Casimir inequalities for the spin-(½, 3/2, 3/2, ½) Heisenberg orthogonal-dimer chain

Each cell n ∈ ℤ has spins aₙ, bₙ, cₙ and dₙ of lengths ½, 3/2, 3/2 and ½ (ħ = 1), and

H = Σₙ [aₙ·bₙ + aₙ·cₙ + bₙ·dₙ + cₙ·dₙ + bₙ·cₙ + dₙ·aₙ₊₁].

Bound the ground-state energy per cell, e, in exact rationals by adding angular momenta.

Bounds and percentage ranges are rounded outwards (lower ends down, upper ends up). The gap and percentages come from the printed bounds.

Averaged over n, let x = ⟨aₙ·bₙ + aₙ·cₙ + bₙ·dₙ + cₙ·dₙ⟩/4, y = ⟨bₙ·cₙ⟩ and z = ⟨dₙ·aₙ₊₁⟩, so that e = 4x + y + z. A block here is two groups of spins, with one coupling inside each and one between them. The pairs in a group of total length A add up to [A(A + 1) − Σs(s + 1)]/2, and groups of lengths A ≥ B have a scalar product in [−B(A + 1), AB]. A block's lowest level, averaged over its images under the lattice's symmetries, is a linear inequality on the means, and a linear program combines these.

Single bonds give x ≥ −5/4, y ≥ −15/4 and z ≥ −3/4, so e ≥ −5 − 15/4 − 3/4 = −19/2 = −9.5.

Blocks of three spins:
- (a₁ + b₁ + c₁)² ≥ 3/4 (spin ½ or more) puts its three pairs' sum at or above (3/4 − 3/4 − 2×15/4)/2, so 2x + y ≥ −15/4 (the last optimum had −25/4).
- With b₁ + c₁ of length 0, 1, 2 or 3, 4 a₁·(b₁ + c₁) + b₁·c₁ is at least 0 − 15/4 = −15/4, −4 − 11/4 = −27/4, −6 − 3/4 = −27/4 or −8 + 9/4 = −23/4, so 8x + y ≥ −27/4 (was −55/4).
Then e = (2/3)(2x + y) + (1/3)(8x + y) + z ≥ −5/2 − 9/4 − 3/4 = −11/2 = −5.5. An optimal point is x = −1/2, y = −11/4, z = −3/4. Such blocks of four, five or six gain nothing in x, y and z alone.

Bring in the uncoupled p = ⟨bₙ·aₙ₊₁ + cₙ·aₙ₊₁ + dₙ·bₙ₊₁ + dₙ·cₙ₊₁⟩/4, which must cancel in the end:
- With b₁ + c₁ + a₂ of length ½, 3/2, 5/2 or 7/2, 3 d₁·(b₁ + c₁ + a₂) + b₁·c₁ + b₁·a₂ + c₁·a₂ is at least −9/4 − 15/4 = −6, −15/4 − 9/4 = −6, −21/4 + 1/4 = −5 or −27/4 + 15/4 = −3, so 6x + y + 3z + 2p ≥ −6.
- With b₁ + c₁ of length 0, 1, 2 or 3, −2 a₂·(b₁ + c₁) + b₁·c₁ is at least 0 − 15/4 = −15/4, −1 − 11/4 = −15/4, −2 − 3/4 = −11/4 or −3 + 9/4 = −3/4, so y − 4p ≥ −15/4.
Then e = (1/3)(2x + y) + (1/6)(8x + y) + (1/3)(6x + y + 3z + 2p) + (1/6)(y − 4p) ≥ −5/4 − 9/8 − 2 − 5/8 = −5. An optimal point is x = −1/2, y = −11/4, z = −1/4, p = 1/4.

All two-group blocks of up to six among seven consecutive spins (ordered a₁, b₁, c₁, d₁, a₂, …), with 11 unknowns, stay at −5. The uncoupled p was picked with hindsight, by trying subsets of the means in this program's certificate.

From above, take products of blocks in which two groups at full length are coupled to their least total spin. The projection theorem gives the moments, and a bond between blocks has their product. Periods of 1 and 2 cells were searched.
- Single spins, repeated every cell: point a₁, c₁ up and b₁, d₁ down. Then x = (−2×3/4 + 2×3/4)/4 = 0, y = −9/4 and z = −1/4, so e ≤ −5/2 = −2.5.
- Pairs, repeated every cell: couple b₁ with c₁ to a singlet, so that ⟨b₁·c₁⟩ = −15/4; couple d₁ with a₂ to a singlet, so that ⟨d₁·a₂⟩ = −3/4. Then x = 0, y = −15/4 and z = −3/4, so e ≤ −9/2 = −4.5.
- Up to five spins: nothing lower was found.

Numerically, weighted clusters of 9 spins certify e ≥ −4.8469 (0.2 s for the best cluster tried), and a matrix-product state of bond dimension 32 certifies e ≤ −4.8389 (0.9 s). The gap between the rational bounds −5 and −9/2 is 0.500, about 10% of |e| ≈ 4.8389. By the numerical bounds, the rational lower bound's own error is 30 to 33% of that gap.

The matrix-product state has x = −0.4746, y = −2.7500, z = −0.1907 and p = 0.1140 (uncertified). Its excess over −5 is the sum of each inequality's slack times its multiplier:

inequality | slack | multiplier | product
2x + y ≥ −15/4 | 0.0508 | 1/3 | 0.0169
8x + y ≥ −27/4 | 0.2032 | 1/6 | 0.0339
6x + y + 3z + 2p ≥ −6 | 0.0583 | 1/3 | 0.0194
y − 4p ≥ −15/4 | 0.5440 | 1/6 | 0.0907

These products, from the rounded means, add up to 0.1609.